Completing the square for a quartic single well

(a) A particle on the line has H = −d²/dx² + V with V = x⁴ − x³/4 + x²/4 + x/4 (ħ²/2m = 1). E₀ is its lowest energy. Bound E₀ from below by factorizing H, and from above by a trial state.
(b) As in (a), with V = x⁴ − x³/4 + x²/4 + x.
(c) As in (a), with V = x⁴ − x³/4 + x²/4 + 4x.

Bounds are rounded outwards (lower ones down, upper ones up). Gaps, and the percentages by which bounds miss, come from the rounded numbers as printed.

(a) For real W(x), integrating ‖ψ′ + Wψ‖² by parts gives H = A†A + U, with A = d/dx + W and U = V + W′ − W². As A†A ≥ 0, E₀ ≥ inf U, and a number lies under U if the difference can be written with no negative term.

With W = ax, U = x⁴ − x³/4 + (1/4 − a²)x² + x/4 + a, and inf U is largest near a = 1.11. For W = x,
  W′ = 1 and W² = x²
  U = x⁴ − x³/4 − 3x²/4 + x/4 + 1
  U − 3/4 = x⁴ − x³/4 − 3x²/4 + x/4 + 1/4 = (x² − x/8 − 9/20)² + (43/320)(x + 22/43)² + 53/4300 ≥ 0
so E₀ ≥ 3/4 = 0.75.

Upper bound. The mean energy of any trial state is at least E₀. Take ψ = φ = e^(−3x²/4), so that ψ′/φ = −3x/2. Averaging over the normalized φ², x is Gaussian with mean 0 and variance 1/3, so ⟨x⟩ = 0, ⟨x²⟩ = 1/3, ⟨x³⟩ = 0 and ⟨x⁴⟩ = 1/3. Then
  kinetic = ⟨9x²/4⟩ = 3/4
  potential = ⟨x⁴ − x³/4 + x²/4 + x/4⟩ = 1/3 + 1/12 = 5/12
and E₀ ≤ 3/4 + 5/12 = 7/6 < 1.167.

So 0.750 ≤ E₀ ≤ 1.167, a gap of 35% of the zero-point energy (1.19). Numerically (uncertified) E₀ ≈ 1.1478. On the same scale the lower bound misses it by 33%, and the upper by 1.6%. In the numerical state, ⟨A†A⟩ makes up 21% of E₀ − 3/4 and ⟨U − 3/4⟩ the other 79%.

(b) With W = ax, U = x⁴ − x³/4 + (1/4 − a²)x² + x + a, and inf U is largest near a = 0.945. For W = x,
  W′ = 1 and W² = x²
  U = x⁴ − x³/4 − 3x²/4 + x + 1
  U − 1/5 = x⁴ − x³/4 − 3x²/4 + x + 4/5 = (x² − x/8 − 2/3)² + (125/256)(x + 64/75)² + 61x²/768 ≥ 0
so E₀ ≥ 1/5 = 0.2.

With W = bx + a, U = x⁴ − x³/4 + (1/4 − b²)x² + (1 − 2ab)x + b − a², and inf U is largest near a = 0.367 and b = 1.17. For W = 7x/6 + 1/3,
  W′ = 7/6 and W² = 49x²/36 + 7x/9 + 1/9
  U = x⁴ − x³/4 − 10x²/9 + 2x/9 + 19/18
  U − 2/3 = x⁴ − x³/4 − 10x²/9 + 2x/9 + 7/18 = (x² − x/8 − 3/5)² + (13/288)(x + 4/5)² + 9x²/320 ≥ 0
so E₀ ≥ 2/3 > 0.666.

Upper bound. Take ψ = φ = e^(−3(x + 1/6)²/4), so that ψ′/φ = −3x/2 − 1/4. Averaging over the normalized φ², x is Gaussian with mean −1/6 and variance 1/3, so ⟨x⟩ = −1/6, ⟨x²⟩ = 13/36, ⟨x³⟩ = −37/216 and ⟨x⁴⟩ = 505/1296. Then
  kinetic = ⟨9x²/4 + 3x/4 + 1/16⟩ = 13/16 − 1/8 + 1/16 = 3/4
  potential = ⟨x⁴ − x³/4 + x²/4 + x⟩ = 505/1296 + 37/864 + 13/144 − 1/6 = 923/2592
and E₀ ≤ 3/4 + 923/2592 = 2867/2592 < 1.107.

A more flexible state does better. Take ψ = (1 + 5x/12)φ with φ = e^(−2(x + 1/2)²/3), so that ψ′/φ = −5x²/9 − 29x/18 − 1/4. Averaging over the normalized φ², x is Gaussian with mean −1/2 and variance 3/8, so ⟨x⟩ = −1/2, ⟨x²⟩ = 5/8, ⟨x³⟩ = −11/16, ⟨x⁴⟩ = 67/64, ⟨x⁵⟩ = −199/128 and ⟨x⁶⟩ = 1403/512. Then
  norm = ⟨25x²/144 + 5x/6 + 1⟩ = 125/1152 − 5/12 + 1 = 797/1152
  kinetic = ⟨25x⁴/81 + 145x³/81 + 931x²/324 + 29x/36 + 1/16⟩ = 1675/5184 − 1595/1296 + 4655/2592 − 29/72 + 1/16 = 947/1728
  potential = ⟨25x⁶/144 + 455x⁵/576 + 481x⁴/576 + 19x³/144 + 13x²/12 + x⟩ = 35075/73728 − 90545/73728 + 32227/36864 − 209/2304 + 65/96 − 1/2 = 1919/9216
and E₀ ≤ (947/1728 + 1919/9216)/(797/1152) = 20909/19128 < 1.094.

So 0.666 ≤ E₀ ≤ 1.094, a gap of 30% of the zero-point energy (1.42). Numerically (uncertified) E₀ ≈ 1.0775. On the same scale the lower bounds 0.200 and 0.666 miss it by 62% and 29%, and the upper bounds 1.107 and 1.094 by 2.1% and 1.2%. In the numerical state, and for the last W, ⟨A†A⟩ makes up 18% of E₀ − 2/3 and ⟨U − 2/3⟩ the other 82%.

(c) With W = ax², U = (1 − a²)x⁴ − x³/4 + x²/4 + (2a + 4)x, and inf U is largest near a = −0.895. For W = −2x²/3,
  W′ = −4x/3 and W² = 4x⁴/9
  U = 5x⁴/9 − x³/4 + x²/4 + 8x/3
  U + 5/3 = 5x⁴/9 − x³/4 + x²/4 + 8x/3 + 5/3 = (5/9)(x² − 9x/40 − 1)² + (841/640)(x + 80/87)² + 109x²/5760 ≥ 0
so E₀ ≥ −5/3 > −1.667.

With W = bx² + a, U = (1 − b²)x⁴ − x³/4 + (1/4 − 2ab)x² + (2b + 4)x − a², and inf U is largest near a = 0.475 and b = −0.994. For W = 1/2 − 15x²/16,
  W′ = −15x/8 and W² = 225x⁴/256 − 15x²/16 + 1/4
  U = 31x⁴/256 − x³/4 + 19x²/16 + 17x/8 − 1/4
  U + 17/16 = (31/256)(x² − 32x/31 − 4/3)² + (43/32)(x + 2/3)² + 7x²/186 ≥ 0
so E₀ ≥ −17/16 > −1.063.

With W = kx² + bx + a, U = (1 − k²)x⁴ − (2bk + 1/4)x³ + (−2ak − b² + 1/4)x² + (−2ab + 2k + 4)x + b − a², and inf U is largest near a = 1.16, b = 0.996 and k = −0.734. For W = −3x²/4 + 39x/40 + 23/20,
  W′ = 39/40 − 3x/2 and W² = 9x⁴/16 − 117x³/80 − 1239x²/1600 + 897x/400 + 529/400
  U = 7x⁴/16 + 97x³/80 + 1639x²/1600 + 103x/400 − 139/400
  U + 3/8 = (7/16)(x² + 97x/70 + 1/5)² + (9/1600)(x + 4/3)² + 41x²/11200 ≥ 0
so E₀ ≥ −3/8 = −0.375.

Upper bound. Take ψ = φ = e^(−(x + 2/3)²), so that ψ′/φ = −2x − 4/3. Averaging over the normalized φ², x is Gaussian with mean −2/3 and variance 1/4, so ⟨x⟩ = −2/3, ⟨x²⟩ = 25/36, ⟨x³⟩ = −43/54 and ⟨x⁴⟩ = 1363/1296. Then
  kinetic = ⟨4x² + 16x/3 + 16/9⟩ = 25/9 − 32/9 + 16/9 = 1
  potential = ⟨x⁴ − x³/4 + x²/4 + 4x⟩ = 1363/1296 + 43/216 + 25/144 − 8/3 = −805/648
and E₀ ≤ 1 − 805/648 = −157/648 < −0.242.

A more flexible state does better. Take ψ = (1 + 2x/5)φ with φ = e^(−(x + 1)²), so that ψ′/φ = −4x²/5 − 14x/5 − 8/5. Averaging over the normalized φ², x is Gaussian with mean −1 and variance 1/4, so ⟨x⟩ = −1, ⟨x²⟩ = 5/4, ⟨x³⟩ = −7/4, ⟨x⁴⟩ = 43/16, ⟨x⁵⟩ = −71/16 and ⟨x⁶⟩ = 499/64. Then
  norm = ⟨4x²/25 + 4x/5 + 1⟩ = 1/5 − 4/5 + 1 = 2/5
  kinetic = ⟨16x⁴/25 + 112x³/25 + 52x²/5 + 224x/25 + 64/25⟩ = 43/25 − 196/25 + 13 − 224/25 + 64/25 = 12/25
  potential = ⟨4x⁶/25 + 19x⁵/25 + 21x⁴/25 + 59x³/100 + 69x²/20 + 4x⟩ = 499/400 − 1349/400 + 903/400 − 413/400 + 69/16 − 4 = −47/80
and E₀ ≤ (12/25 − 47/80)/(2/5) = −43/160 < −0.268.

So −0.375 ≤ E₀ ≤ −0.268, a gap of 4.7% of the zero-point energy (2.26). Numerically (uncertified) E₀ ≈ −0.2986. On the same scale the lower bounds −1.667, −1.063 and −0.375 miss it by 61%, 34% and 3.4%, and the upper bounds −0.242 and −0.268 by 2.5% and 1.4%. In the numerical state, and for the last W, ⟨A†A⟩ makes up 20% of E₀ + 3/8 and ⟨U + 3/8⟩ the other 80%.